Rotational levels of ²³Na³²S⁻ up to J = 80

For the ¹Σ⁺ state of ²³Na³²S⁻, let ρ = r/(2.433 Å) > 0 be the scaled bond length and z = 1 − 1/ρ. At rotational quantum number J, in cm⁻¹,

H_J = 0.213(−d²/dρ² + J(J + 1)/ρ²) + V, V = 125900z² − 183000z³ − 119000z⁴ + 122000z⁵ + 3200000z⁶.

The constant B = 0.213 belongs to the reduced mass 13.373 u. V was fitted to CCSD(T)/def2-TZVPPD energies from 2.12 to 2.91 Å (rms error 2 cm⁻¹ about its unrounded minimum) and made to keep a single well outside that range; the rounded numbers define H_J.

Bound the lowest eigenvalue E(J) for J ≤ 80, and the rotational constant B₀ = 0.213⟨1/ρ²⟩ of the J = 0 state. All claims are about this model, not about experiment.

Bounds, including the coefficients of linear ones, the range of B₀'s percentage change and any figure marked "at least", are rounded outwards (lower ones down, upper ones up). Gaps and percentages come from the printed numbers.

By Sturm's theorem V ≥ 87340(z − 0.00045)² − 0.06 for all z < 1. The right side is Kratzer's potential, 87340/ρ² − 174601.4/ρ + 87261.35. Its 1/ρ² term joins the centrifugal one, leaving a Coulomb problem at any J. With g = 87340/0.213 = 410046.948 and n = ½ + √(g + (J + ½)²),

E(J) ≥ 87340·0.99955²·(1 − g/n²) − 0.06.

At J = 0, n = 640.849278 and E ≥ 136.1; at J = 80, n = 645.889184 and E ≥ 1490.4. The curve 87000z², also under V and with its own g = 408450.704, gives a lower bound β on the next level when n is raised by 1.

Trial functions ρ^p exp(−bρ) have rational moments. For J = 0 take p = 766.1 and b = 764, so that (1532.2 − k)⟨zᵏ⁺¹⟩ = (4.2 − 2k)⟨zᵏ⟩ + k⟨zᵏ⁻¹⟩ and ⟨z⟩ = 0.00274, ⟨z²⟩ = 0.00065702, ⟨z³⟩ = 3.67×10⁻⁶, ⟨z⁴⟩ = 1.28×10⁻⁶, ⟨z⁵⟩ = 6.41×10⁻⁹ and ⟨z⁶⟩ = 4.18×10⁻⁹. The kinetic energy is 0.213·764²/1531.2 = 81.196 and ⟨V⟩ = 82.719 − 0.671 − 0.153 + 0.001 + 0.013. The sum ε, rounded up below, is an upper bound, and with the variance σ² Temple's lower bound is ε − σ²/(β − ε).

J | Kratzer's bound | p | b | ε | σ² | β | Temple's bound
0 | 136.1 | 766.1 | 764 | 163.11 | 55.5 | 407 | 162.87
20 | 225.1 | 765.6 | 763 | 252.08 | 55.5 | 495.7 | 251.84
40 | 482.9 | 764.2 | 760 | 509.78 | 55.3 | 752.4 | 509.54
60 | 906.2 | 756.8 | 750 | 934.08 | 57.2 | 1174.2 | 933.83
80 | 1490.4 | 750.5 | 740 | 1521.43 | 57.7 | 1756.2 | 1521.17

At J = 80 the gap between the bounds, relative to the rotational energy 1358, is 2.3% with Kratzer's curve (200 ms) and 0.019% with Temple's (60 ms, given β). Mixing in the powers ρ^(p−2) to ρ^(p+2) gives [1521.35863, 1521.35891], or 2.1×10⁻⁵% (4 ms, given β, p and b), and with ρ^(p−4) to ρ^(p+4) the gap is 7.4×10⁻⁸% (7 ms). Those nine functions give 163.048257 ≤ E(0) ≤ 163.048258, 252.014868 ≤ E(20) ≤ 252.014869, 509.715223 ≤ E(40) ≤ 509.715225, 934.015800 ≤ E(60) ≤ 934.015801 and 1521.358866 ≤ E(80) ≤ 1521.358867.

H_J is linear in λ = J(J + 1), so E is a minimum of linear functions and concave in λ. It lies above the chord from λ = 0 to 6480, and below the line given by the J = 0 trial function, whose ⟨1/ρ²⟩ is 1528²/(1532.2·1531.2). For all 81 values of J at once,

163.048 + 0.209615λ ≤ E(J) ≤ 163.11 + 0.211973λ.

At J = 40 (λ = 1640) this reads 506.8166 ≤ E ≤ 510.74572. The chord loses 2.9 there, against 27 for Kratzer's curve.

B₀ is the slope at λ = 0, so it lies between the slopes of the chords on either side. The operator is just as well defined for the unphysical λ = ±¼. Thirteen functions give E ≥ 162.995263551 at λ = −¼, E ≤ 163.048257964 at 0 and E ≥ 163.101252330 at ¼, so 0.21197746 ≤ B₀ ≤ 0.21197766. Zero-point motion thus changes the rotational constant of ²³Na³²S⁻ by −0.4801% to −0.4799%. Dunham's first-order estimate, with ω = 2√(0.213·125900) and a₁ = −183000/125900 − 2, is B + 3B²(1 + a₁)/ω = 0.21198038, too high by at least 2.7×10⁻⁶.

Concavity also makes the rigid rotor E(0) + B₀λ an upper bound. Its certified excess, beside the usual centrifugal estimate (0.213²/125900)λ², is:

J | excess | estimate
20 | [0.063921, 0.064008] | 0.063567
40 | [0.97606, 0.97640] | 0.96922
60 | [4.86995, 4.87070] | 4.8272
80 | [15.3033, 15.3047] | 15.132

At J = 80 the estimate is too low by at least 0.17.

Gaps and ratios use the printed bounds unless stated. Intermediate decimals and uncertified values are each rounded from full precision.